Forces and potentials from energy bounds for ¹A′ and ³A′ in BeLiH⁶⁺ (equilateral triangle, R = 1 bohr)

Two electrons move in the continuum around fixed nuclei: Be, Li and H form an equilateral triangle of side R, where R = 1. In atomic units Ĥ = h₁ + h₂ + 1/r₁₂, with h = −∇²/2 − 4/r_Be − 3/r_Li − 1/r_H. Energies omit the nuclear repulsion, 3/1 + 4/1 + 12/1 = 19. The point group is Cs, with Be at (0.45, 0, 0), Li at (−0.52, 0.24, 0) and H at (−0.24, −0.72, 0). In each of the sectors ¹A′ (totally symmetric) and ³A′, the levels are E₀ ≤ E₁ ≤ …, with each multiplet counted once. What does an enclosure of E₀ prove about the exact state?

Bounds are rounded outwards (lower ones and ρ down, upper ones up), and the factor 2λ + 2c − s is rounded up. Relative widths come from the printed numbers.

Certified lower bounds on the levels of h include −12.207 (1a′), −9.063 (2a′), −5.956 (3a′) and −4.525 (4a′). Their sums bound the levels of Ĥ, as the repulsion is positive. Bazley's projection, 1/r₁₂ ≥ (Q r₁₂ Q)⁻¹ with Q spanned by the pairs of 21 orbitals, restores part of it:

sector | some low configurations without repulsion | Bazley's E₀ ≥ | Bazley's E₁ ≥
¹A′ | (1a′)² −24.414, 1a′ 2a′ −21.270, 1a′ 3a′ −18.163 | −22.467 | −19.834
³A′ | 1a′ 2a′ −21.270, 1a′ 3a′ −18.163, 1a′ 4a′ −16.732 | −20.263 | −17.177

A normalized ψ of K correlated Gaussians has λ = ⟨Ĥ⟩ and r = (Ĥ − λ)ψ. Even with half its kinetic energy, h is certified to stay above −22. So with T the electrons' kinetic energy and any s > 0, Ĥ + c ≥ (T + s)/2 for c = 44 + s/2. Given ρ ≤ E₁ and μ ≥ ⟨r|(Ĥ + c)⁻¹|r⟩, the weighted Temple inequality bounds λ − E₀ by ε = μ(ρ + c)/(ρ − λ). Where Bazley's bound on E₀ is closer, ε is the distance to that. The part χ of ψ orthogonal to the exact state lies above ρ and has ⟨χ|Ĥ − E₀|χ⟩ ≤ ε, so ‖χ‖² ≤ b = ε/(ρ − λ) and ⟨χ|T|χ⟩ ≤ τ = 2ε + (2λ + 2c − s)b. By hydrogen's inequality ⟨χ|1/r|χ⟩ ≤ ‖χ‖‖∇χ‖, its 1/r₁₂ is at most √(bτ), and its Σ1/r over both electrons twice that. For an operator A ≥ 0, √⟨A⟩ obeys the triangle inequality, so the exact mean lies between the two values (√⟨ψ|A|ψ⟩ ± √⟨χ|A|χ⟩)², once the larger is divided by 1 − b. Each step is rounded outwards, with μ covering the rounding of λ, and each ± has one more unit in its last digit for the rounding of the root before it.

¹A′ has ρ = −19.834, s = 10 and c = 49. Some smaller bases give:

K | λ | μ | ε | b | τ | √(T in ψ) ± √τ | exact T
32 | −22.2960 | 0.00722 | 0.0856 | 0.0348 | 1.69 | 3.54 ± 1.31 | [4, 25]
64 | −22.2988 | 0.00102 | 0.0121 | 0.00491 | 0.238 | 3.541 ± 0.489 | [9.3, 16.4]
128 | −22.29921 | 0.000105 | 0.00125 | 0.000508 | 0.0246 | 3.541 ± 0.158 | [11.4, 13.7]

At K = 256 (43 s), λ = −22.299246 and μ = 1.35×10⁻⁵. Rounding up, ε = 0.000160, b = 0.000160/2.465246 = 6.50×10⁻⁵, τ = 2·0.000160 + 43.41·6.50×10⁻⁵ = 0.00315 and √(bτ) = 0.000453.

A | mean in ψ | its root ± √(bound in χ) | exact mean | relative width
T | 12.54199 | 3.5415 ± 0.0563 | [12.14, 12.95] | 6.5%
1/r₁₂ | 1.89088 | 1.3751 ± 0.0214 | [1.83, 1.96] | 6.9%
Σ1/r_Be | 6.57566 | 2.5643 ± 0.0302 | [6.42, 6.74] | 4.9%
Σ1/r_Li | 2.76159 | 1.6618 ± 0.0302 | [2.66, 2.87] | 7.6%
Σ1/r_H | 2.14469 | 1.4645 ± 0.0302 | [2.05, 2.24] | 8.9%

³A′ has ρ = −17.177, s = 10 and c = 49. Some smaller bases give:

K | λ | μ | ε | b | τ | √(T in ψ) ± √τ | exact T
32 | −20.2353 | 0.00626 | 0.0277 | 0.00906 | 0.487 | 3.734 ± 0.699 | [9, 20]
64 | −20.23770 | 0.000847 | 0.00881 | 0.00288 | 0.155 | 3.734 ± 0.395 | [11.1, 17.1]
128 | −20.238014 | 9.26×10⁻⁵ | 0.000963 | 0.000315 | 0.0169 | 3.734 ± 0.131 | [12.9, 15.0]

At K = 256 (41 s), λ = −20.238044 and μ = 1.27×10⁻⁵. Rounding up, ε = 0.000133, b = 0.000133/3.061044 = 4.35×10⁻⁵, τ = 2·0.000133 + 47.53·4.35×10⁻⁵ = 0.00234 and √(bτ) = 0.000320.

A | mean in ψ | its root ± √(bound in χ) | exact mean | relative width
T | 13.94224 | 3.7339 ± 0.0485 | [13.58, 14.31] | 5.2%
1/r₁₂ | 1.00465 | 1.0023 ± 0.0180 | [0.968, 1.042] | 7.4%
Σ1/r_Be | 5.15243 | 2.2699 ± 0.0254 | [5.03, 5.27] | 4.7%
Σ1/r_Li | 4.16651 | 2.0412 ± 0.0254 | [4.06, 4.28] | 5.3%
Σ1/r_H | 2.07568 | 1.4407 ± 0.0254 | [2.00, 2.15] | 7.2%

The total energy E is E₀ ∈ [λ − ε, λ] plus the centres' own 19. The virial theorem gives the force on a uniform stretch, −R dE/dR = E + ⟨T⟩:

state | E | E + ⟨T⟩ | dE/dR | the frame tends to
¹A′ | [−3.2995, −3.2992] | [8.8405, 9.6508] | [−9.66, −8.84] | expand
³A′ | [−1.2382, −1.2380] | [12.3418, 13.0720] | [−13.08, −12.34] | expand

The exact means are ordered (with overlapping ones in braces) as follows.
T: ¹A′ < ³A′
1/r₁₂: ³A′ < ¹A′
Σ1/r_Be: ³A′ < ¹A′
Σ1/r_Li: ¹A′ < ³A′
Σ1/r_H: {³A′, ¹A′}